A sum of squares for a multi-spin Ising model in a transverse field on a graph of seven sites and 14 bonds

Each site has a spin ½ with Pauli matrices X, Y, Z, and a string is a product of these. Enclose the lowest eigenvalue E₀ of
  (a) H = Z₁Z₂Z₃Z₅ + Z₁Z₂Z₃Z₆ + 4Z₁Z₂Z₄ + 4Z₁Z₃Z₄ + Z₂Z₄Z₅ + Z₂Z₄Z₆ + 3Z₂Z₃Z₅Z₆ + Z₂Z₅Z₆Z₇ + Z₃Z₄Z₅ + Z₃Z₄Z₆ + Z₃Z₅Z₆Z₇ + 4Z₄Z₅Z₇ + 4Z₄Z₆Z₇ − 2X₁ − X₂ − X₃ − X₄ − X₅ − X₆ − 2X₇
  (b) H = Z₁Z₂Z₃Z₅ + Z₁Z₂Z₃Z₆ − 3Z₁Z₂Z₄ − 3Z₁Z₃Z₄ − 3Z₂Z₄Z₅ − 3Z₂Z₄Z₆ + Z₂Z₃Z₅Z₆ + Z₂Z₅Z₆Z₇ − 3Z₃Z₄Z₅ − 3Z₃Z₄Z₆ + Z₃Z₅Z₆Z₇ − 3Z₄Z₅Z₇ − 3Z₄Z₆Z₇ − 2X₁ − 2X₂ − 2X₃ − 4X₄ − 2X₅ − 2X₆ − 2X₇

Bounds are rounded outwards (lower ones down, upper ones up). Unless stated otherwise, percentages come from the rounded numbers as printed.

(a) Giving each term its own lowest eigenvalue, E₀ ≥ −36. The aim is to write the energy as a constant plus squares A†A, whose means cannot be negative. H is unchanged by the site permutations (1 7)(2 5 3 6) and (2 3). Average the ground state over the group that these generate, and write ≃ between operators that then have equal means. Then H ≃ 4Z₁Z₂Z₃Z₅ + 16Z₁Z₂Z₄ + 4Z₂Z₄Z₅ + 3Z₂Z₃Z₅Z₆ − 4X₁ − 4X₂ − X₄. In A†A, two strings with real coefficients leave a cross term only if they commute, and a relative factor i reverses that. Take
  A₁ = 3 − Z₂Z₄Z₅ + Z₂Z₄Z₆ + 6Z₄Z₅Z₇ − 3iZ₄Z₅Y₇ + 3Z₅Z₆
    A₁†A₁ = 65 + 36Z₄Z₅Z₇ + 16Z₅Z₆ − 12Z₂Z₇ + 12Z₂Z₅Z₆Z₇ − 36X₇ + 36Z₄Z₆Z₇ ≃ 65 + 72Z₁Z₂Z₄ + 16Z₂Z₃ − 12Z₁Z₅ + 12Z₁Z₂Z₃Z₅ − 36X₁
  A₂ = 3 + 2Z₂Z₃Z₅Z₆ − 4X₆ + 3iZ₄Y₆Z₇
    A₂†A₂ = 38 + 12Z₂Z₃Z₅Z₆ − 24X₆ + 12Z₂Z₃Z₄Z₅X₆Z₇ + 24Z₄Z₆Z₇ ≃ 38 + 12Z₂Z₃Z₅Z₆ − 24X₂ + 12Z₁Z₂X₃Z₄Z₅Z₆ + 24Z₁Z₂Z₄
  A₃ = 6 + 6Z₁Z₂Z₄ + 2Z₁Z₃Z₄ + 3Z₂Z₃Z₅Z₆ + 3Z₃Z₄Z₆ − 3iZ₁Y₂Z₄ − iZ₁Z₂Y₄ + iZ₃Y₄Z₅ − iZ₃Y₄Z₆ + 2Z₁Z₆ − 3Z₅Z₆
    A₃†A₃ = 119 + 72Z₁Z₂Z₄ + 36Z₁Z₃Z₄ + 36Z₂Z₃Z₅Z₆ + 44Z₃Z₄Z₆ + 36Z₁Z₆ − 38Z₅Z₆ + 6Z₂Z₃ + 24Z₁Z₃Z₄Z₅Z₆ + 38Z₁Z₂Z₃Z₆ − 36X₂ − 18X₄ + 12Z₁Z₂Z₃X₄Z₅ − 18Z₁Z₂Z₃X₄Z₆ + 24Z₂Z₄Z₆ − 24Z₁Z₂Z₄Z₅Z₆ − 4Z₂Z₃X₄ + 4Z₁X₄Z₅ − 4Z₁X₄Z₆ + 18Z₂Z₄Z₅ − 18Z₁X₂Z₃Z₄Z₅Z₆ + 10Z₁Z₂Z₃Z₅ + 6X₄Z₅Z₆ − 18Z₃Z₄Z₅ + 6X₂X₄ − 12Z₁Z₅ ≃ 119 + 108Z₁Z₂Z₄ + 36Z₂Z₃Z₅Z₆ + 68Z₂Z₄Z₅ + 24Z₁Z₅ − 32Z₂Z₃ + 48Z₁Z₂Z₃Z₅ − 36X₂ − 18X₄ − 6Z₁Z₂Z₃X₄Z₅ + 2Z₂Z₃X₄ − 18Z₁Z₂X₃Z₄Z₅Z₆ + 6X₂X₄
Let W = 4A₁†A₁ + 3A₂†A₂ + 2A₃†A₃, and compare it with the energy term by term:
operator | coefficient in W | in 36H
Z₁Z₂Z₃Z₅ | 4·12 + 2·48 = 144 | 144
Z₁Z₂Z₄ | 4·72 + 3·24 + 2·108 = 576 | 576
Z₂Z₄Z₅ | 2·68 = 136 | 144
Z₂Z₃Z₅Z₆ | 3·12 + 2·36 = 108 | 108
X₁ | 4·(−36) = −144 | −144
X₂ | 3·(−24) + 2·(−36) = −144 | −144
X₄ | 2·(−18) = −36 | −36
Z₂Z₃ | 4·16 + 2·(−32) = 0 | 0
Z₁Z₅ | 4·(−12) + 2·24 = 0 | 0
Z₁Z₂X₃Z₄Z₅Z₆ | 3·12 + 2·(−18) = 0 | 0
Z₁Z₂Z₃X₄Z₅ | 2·(−6) = −12 | 0
Z₂Z₃X₄ | 2·2 = 4 | 0
X₂X₄ | 2·6 = 12 | 0
1 | 4·65 + 3·38 + 2·119 = 612 | 0
So 36H ≃ W − 612 + 8Z₂Z₄Z₅ + 12Z₁Z₂Z₃X₄Z₅ − 4Z₂Z₃X₄ − 12X₂X₄. As ⟨W⟩ ≥ 0 and no string's mean exceeds 1 in size, E₀ ≥ (−612 − 8 − 12 − 4 − 12)/36 = −18.

For an upper bound, start from the state with X₁ = X₂ = X₃ = X₄ = X₅ = X₆ = X₇ = 1. With c = cos θ and s = sin θ, U = exp(iθG/2) has U†PU = cP + i·sPG if P anticommutes with G. Apply U in turn for
  G = Z₁Y₃Z₄, c₁ = 21/29, s₁ = −20/29
  G = Z₄Y₆Z₇, c₂ = 21/29, s₂ = −20/29
  G = Z₄Y₅Z₇, c₃ = 3/5, s₃ = −4/5
  G = Z₁Y₂Z₄, c₄ = 21/29, s₄ = −20/29
Only products of the fixed strings have nonzero means in the starting state, so ⟨Z₁Z₂Z₃Z₅⟩ = ⟨Z₁Z₂Z₃Z₆⟩ = ⟨Z₂Z₄Z₅⟩ = ⟨Z₂Z₄Z₆⟩ = ⟨Z₂Z₅Z₆Z₇⟩ = ⟨Z₃Z₄Z₅⟩ = ⟨Z₃Z₄Z₆⟩ = ⟨Z₃Z₅Z₆Z₇⟩ = 0, ⟨Z₁Z₂Z₄⟩ = s₄ = −20/29, ⟨Z₁Z₃Z₄⟩ = s₁ = −20/29, ⟨Z₂Z₃Z₅Z₆⟩ = s₁s₂s₃s₄ = 6400/24389, ⟨Z₄Z₅Z₇⟩ = s₃ = −4/5, ⟨Z₄Z₆Z₇⟩ = s₂ = −20/29, ⟨X₁⟩ = c₁c₄ = 441/841, ⟨X₂⟩ = c₄ = 21/29, ⟨X₃⟩ = c₁ = 21/29, ⟨X₄⟩ = c₁c₂c₃c₄ = 27783/121945, ⟨X₅⟩ = c₃ = 3/5, ⟨X₆⟩ = c₂ = 21/29, ⟨X₇⟩ = c₂c₃ = 63/145. This gives ⟨H⟩ = 4·(−20/29) + 4·(−20/29) + 3·(6400/24389) + 4·(−4/5) + 4·(−20/29) − 2·(441/841) − 21/29 − 21/29 − 27783/121945 − 3/5 − 21/29 − 2·(63/145) ≤ −15.6065.

Hence −18 ≤ E₀ ≤ −15.6065, a gap of 15% of the trial energy's depth below the spectrum's mean (at 0). Numerically (uncertified) E₀ ≈ −16.5046, so the lower bound has 62% of the slack. Of the unrounded lower bound's slack in the ground state, in shares rounded to add up, the squares in turn hold 18%, 5%, 22%, and the leftover terms 55%.

(b) Term by term, E₀ ≥ −45. Average as before. Then H ≃ 4Z₁Z₂Z₃Z₅ − 12Z₁Z₂Z₄ − 12Z₂Z₄Z₅ + Z₂Z₃Z₅Z₆ − 4X₁ − 8X₂ − 4X₄. Take
  A₁ = 2 − 2Z₁Z₃Z₄ − 9Z₂Z₄Z₅ + Z₃Z₄Z₅ + 4iY₂Z₄Z₅ + 2iZ₂Y₄Z₅ + Z₂Z₃ + 3Z₁Z₅ − Z₁Z₆ + 4Z₅Z₆
    A₁†A₁ = 137 − 2Z₁Z₃Z₄ − 34Z₂Z₄Z₅ − 26Z₃Z₄Z₅ − 14Z₂Z₃ + 20Z₁Z₆ + 10Z₅Z₆ + 42Z₁Z₂Z₃Z₅ − 8Z₁Z₂Z₃X₄Z₅ − 58Z₁Z₂Z₄ + 12Z₃Z₄Z₆ − 18Z₁Z₃Z₄Z₅Z₆ − 72X₂ − 36X₄ + 18Z₁Z₂Z₄Z₅Z₆ − 72Z₂Z₄Z₆ + 4Z₂Z₃X₄ + 16X₂X₄ + 8X₂Z₃Z₄Z₅ − 2Z₁Z₂Z₃Z₆ + 8Z₂Z₃Z₅Z₆ ≃ 137 − 60Z₁Z₂Z₄ − 120Z₂Z₄Z₅ − 4Z₂Z₃ + 20Z₁Z₅ + 40Z₁Z₂Z₃Z₅ − 8Z₁Z₂Z₃X₄Z₅ − 72X₂ − 36X₄ + 4Z₂Z₃X₄ + 16X₂X₄ + 8Z₂X₃Z₄Z₅ + 8Z₂Z₃Z₅Z₆
  A₂ = 5 − 2Z₄Z₅Z₇ − Z₄Z₆Z₇ − 3X₇ − Z₂Z₇ − Z₃Z₇
    A₂² = 41 − 20Z₄Z₅Z₇ − 10Z₄Z₆Z₇ − 30X₇ − 10Z₂Z₇ − 10Z₃Z₇ + 4Z₅Z₆ + 4Z₂Z₄Z₅ + 4Z₃Z₄Z₅ + 2Z₂Z₄Z₆ + 2Z₃Z₄Z₆ + 2Z₂Z₃ ≃ 41 − 30Z₁Z₂Z₄ − 30X₁ − 20Z₁Z₅ + 6Z₂Z₃ + 12Z₂Z₄Z₅
  A₃ = 4Z₂Z₄Z₅ − 5X₃ + 8X₄ + 2iZ₂Y₄Z₆ + 5iY₄Z₆Z₇ − 2Z₂Z₃
    A₃†A₃ = 138 − 40Z₂X₃Z₄Z₅ + 16X₄Z₅Z₆ + 40Z₂X₄Z₅Z₆Z₇ − 16Z₃Z₄Z₅ − 80X₃X₄ − 32Z₂Z₄Z₆ − 80Z₄Z₆Z₇ − 32Z₂Z₃X₄ + 20Z₂Z₇ ≃ 138 − 40Z₂X₃Z₄Z₅ − 16Z₂Z₃X₄ + 40Z₁Z₂Z₃X₄Z₅ − 48Z₂Z₄Z₅ − 80X₂X₄ − 80Z₁Z₂Z₄ + 20Z₁Z₅
Let W = 5A₁†A₁ + 6A₂² + A₃†A₃:
operator | in W | in 48H
Z₁Z₂Z₃Z₅ | 5·40 = 200 | 192
Z₁Z₂Z₄ | 5·(−60) + 6·(−30) − 80 = −560 | −576
Z₂Z₄Z₅ | 5·(−120) + 6·12 − 48 = −576 | −576
Z₂Z₃Z₅Z₆ | 5·8 = 40 | 48
X₁ | 6·(−30) = −180 | −192
X₂ | 5·(−72) = −360 | −384
X₄ | 5·(−36) = −180 | −192
Z₂Z₃ | 5·(−4) + 6·6 = 16 | 0
Z₁Z₅ | 5·20 + 6·(−20) + 20 = 0 | 0
Z₁Z₂Z₃X₄Z₅ | 5·(−8) + 40 = 0 | 0
Z₂Z₃X₄ | 5·4 − 16 = 4 | 0
X₂X₄ | 5·16 − 80 = 0 | 0
Z₂X₃Z₄Z₅ | 5·8 − 40 = 0 | 0
1 | 5·137 + 6·41 + 138 = 1069 | 0
So 48H ≃ W − 1069 − 8Z₁Z₂Z₃Z₅ − 16Z₁Z₂Z₄ + 8Z₂Z₃Z₅Z₆ − 12X₁ − 24X₂ − 12X₄ − 16Z₂Z₃ − 4Z₂Z₃X₄. Thus E₀ ≥ (−1069 − 8 − 16 − 8 − 12 − 24 − 12 − 16 − 4)/48 = −1169/48 ≥ −24.3542.

For an upper bound, take these blocks side by side (unnormalized, with Z = 1 on ↑):
  |↑⟩ + 4|↓⟩ on site 1, with ⟨X₁⟩ = 8/17, ⟨Z₁⟩ = −15/17
  |↑⟩ + 5|↓⟩ on site 2, with ⟨X₂⟩ = 5/13, ⟨Z₂⟩ = −12/13
  |↑⟩ + 5|↓⟩ on site 3, with ⟨X₃⟩ = 5/13, ⟨Z₃⟩ = −12/13
  7|↑⟩ + |↓⟩ on site 4, with ⟨X₄⟩ = 7/25, ⟨Z₄⟩ = 24/25
  |↑⟩ + 5|↓⟩ on site 5, with ⟨X₅⟩ = 5/13, ⟨Z₅⟩ = −12/13
  |↑⟩ + 5|↓⟩ on site 6, with ⟨X₆⟩ = 5/13, ⟨Z₆⟩ = −12/13
  |↑⟩ + 4|↓⟩ on site 7, with ⟨X₇⟩ = 8/17, ⟨Z₇⟩ = −15/17
A term's mean is the product of its parts' means in the blocks. This gives ⟨H⟩ = (−15/17)·(−12/13)·(−12/13)·(−12/13) + (−15/17)·(−12/13)·(−12/13)·(−12/13) − 3·(−15/17)·(−12/13)·(24/25) − 3·(−15/17)·(−12/13)·(24/25) − 3·(−12/13)·(24/25)·(−12/13) − 3·(−12/13)·(24/25)·(−12/13) + (−12/13)·(−12/13)·(−12/13)·(−12/13) + (−12/13)·(−12/13)·(−12/13)·(−15/17) − 3·(−12/13)·(24/25)·(−12/13) − 3·(−12/13)·(24/25)·(−12/13) + (−12/13)·(−12/13)·(−12/13)·(−15/17) − 3·(24/25)·(−12/13)·(−15/17) − 3·(24/25)·(−12/13)·(−15/17) − 2·(8/17) − 2·(5/13) − 2·(5/13) − 4·(7/25) − 2·(5/13) − 2·(5/13) − 2·(8/17) ≤ −21.7759.

Hence −24.3542 ≤ E₀ ≤ −21.7759, a gap of 12% of the trial energy's depth below the spectrum's mean (at 0). Numerically E₀ ≈ −22.4508, so the lower bound has 74% of the slack. The squares hold 17%, 8%, 18%, and the leftover terms 57%.